Partition function of an Ising spin glass on a small-world ring

Spins σ = ±1 on sites a to j have H = −ΣJσσ′ over 15 bonds.
J = 1: cg
J = −1: aj, be, cd, de, ef, fg
J = 3: ab, bc, eh, gh, hi, ij
J = −3: dg, fi
Bound ln Z at kT = 2.

Bounds are rounded outwards (lower ones down, upper ones up), and the gaps between them come from the printed numbers.

As a trial state, keep only the tree ab, bc, cd, dg, eh, fi, gh, hi, ij. Correlations multiply along it, with t₁ = tanh(1/2) = 0.4621 and t₃ = tanh(3/2) = 0.9051, so the other bonds' J⟨σσ⟩ are: aj via bcdghi, −t₁t₃⁶; be via cdgh, −t₁t₃⁴; cg via d, t₁t₃; de via gh, t₃³; ef via hi, t₃³; fg via ih, t₃³. Gibbs–Bogoliubov adds (t₁t₃ + 3t₃³ − t₁t₃⁴ − t₁t₃⁶)/T to 10 ln 2 + 8 ln cosh(3/2) + ln cosh(1/2), so ln Z ≥ 14.934. Retuning the tree's correlations gives 15.106, with cd moving most, to −0.27.

If a random tree contains each bond with probability ρ, then H is the mean of tree models with couplings J/ρ, and convexity bounds ln Z from above. With the two trees
aj, bc, be, de, dg, eh, fg, fi, ij
ab, bc, cd, cg, ef, eh, gh, hi, ij
equally likely, ln Z ≤ 10 ln 2 + (5/2) ln cosh(3) + (7/2) ln cosh(1) + 3 ln cosh(3/2) ≤ 16.790. Weighting all spanning trees by Π|J| makes ρ = |J| times the effective resistance: it runs from about 0.38 on ef to about 0.86 on ab. The unrounded values give 16.608.

Any n sites can hold Σρ ≤ n − 1, and within that limit the best ρ evens out |J|/ρ. Taking the densest part each time, and then contracting it, gives the bonds among d, e, f, g, h, i, with Σ|J| = 18 for five tree bonds; then the rest, with Σ|J| = 13 for four tree bonds. So ln Z ≤ 10 ln 2 + 5 ln cosh(9/5) + 4 ln cosh(13/8) ≤ 16.481, whatever the signs.

Splitting Z by the relative signs of some spins merges them into one, which feels the sum of their fields. Each line bounds one branch's ln Z with its own best ρ, after any constant ΣJσσ′/T among the merged spins.
b = d: field 3a + 2c − 2e − 3g; 9 ln 2 + 5 ln cosh(19/10) + 2 ln cosh(7/4) + ln cosh(3/2) ≤ 15.412
b = −d: field 3a + 4c + 3g; 9 ln 2 + 2 ln cosh(2) + 6 ln cosh(7/4) ≤ 15.408
b = d = c: field 3a − 2e − 2g; 1 + 8 ln 2 + 5 ln cosh(9/5) + 2 ln cosh(7/4) ≤ 14.388
b = d = −c: field 3a − 2e − 4g; −1 + 8 ln 2 + 5 ln cosh(2) + 2 ln cosh(7/4) ≤ 13.344
b = −d = c: field 3a + 4g; 2 + 8 ln 2 + ln cosh(2) + 6 ln cosh(7/4) ≤ 15.390
b = −d = −c: field 3a + 2g; −2 + 8 ln 2 + 4 ln cosh(7/4) + 3 ln cosh(3/2) ≤ 10.458
b = d = c = h: field 3a + e + g + 3i; 1 + 7 ln 2 + 3 ln cosh(5/3) + ln cosh(3/2) + 2 ln cosh(1) ≤ 10.601
b = d = c = −h: field 3a − 5e − 5g − 3i; 1 + 7 ln 2 + 2 ln cosh(5/2) + 2 ln cosh(2) + 2 ln cosh(7/4) ≤ 14.303
b = d = −c = h: field 3a + e − g + 3i; −1 + 7 ln 2 + 3 ln cosh(5/3) + ln cosh(3/2) + 2 ln cosh(1) ≤ 8.601
b = d = −c = −h: field 3a − 5e − 7g − 3i; −1 + 7 ln 2 + ln cosh(7/2) + ln cosh(5/2) + 2 ln cosh(2) + 2 ln cosh(7/4) ≤ 13.297
b = −d = c = h: field 3a + 3e + 7g + 3i; 2 + 7 ln 2 + ln cosh(7/2) + 3 ln cosh(11/6) + 2 ln cosh(7/4) ≤ 15.330
b = −d = c = −h: field 3a − 3e + g − 3i; 2 + 7 ln 2 + 5 ln cosh(17/10) + ln cosh(1) ≤ 12.485
b = −d = −c = h: field 3a + 3e + 5g + 3i; −2 + 7 ln 2 + ln cosh(5/2) + 3 ln cosh(11/6) + 2 ln cosh(7/4) ≤ 10.336
b = −d = −c = −h: field 3a − 3e − g − 3i; −2 + 7 ln 2 + 5 ln cosh(17/10) + ln cosh(1) ≤ 8.485
The table sums Z over these branches and those of further splits, giving each its own retuned tree for the lower bound. The spins are picked greedily for the upper bound, in an untimed search. Gaps are relative to ln Z − 10 ln 2, which by enumeration is 8.332.
spins merged | ln Z ≥ | ln Z ≤ | gap | time
bd | 15.242 | 16.104 | 10% | 0.09 s
bdc | 15.243 | 15.798 | 6.7% | 0.2 s
bdch | 15.251 | 15.778 | 6.3% | 0.3 s
bdchj | 15.261 | 15.295 | 0.41% | 0.4 s
bdchjf | 15.262 | 15.263 | 0.012% | 0.07 s

Of one ring of 3 bonds, none is frustrated; of six rings of 4 bonds, bcde is frustrated. Enumeration gives the levels −27 (×4), −25 (×2), −23 (×4), −21 (×4), … and ln Z = 15.263. Bethe's choice ρ = 1 gives 14.616, which the bounds already show to be too low. At other temperatures, without branching, ln Z is bounded as follows.
T | tree ≥ | exact | reweighted ≤
8 | 7.51 | 7.56 | 7.75
4 | 9.31 | 9.43 | 9.93
1 | 28.39 | 28.47 | 31.71
1/2 | 55.38 | 55.40 | 62.70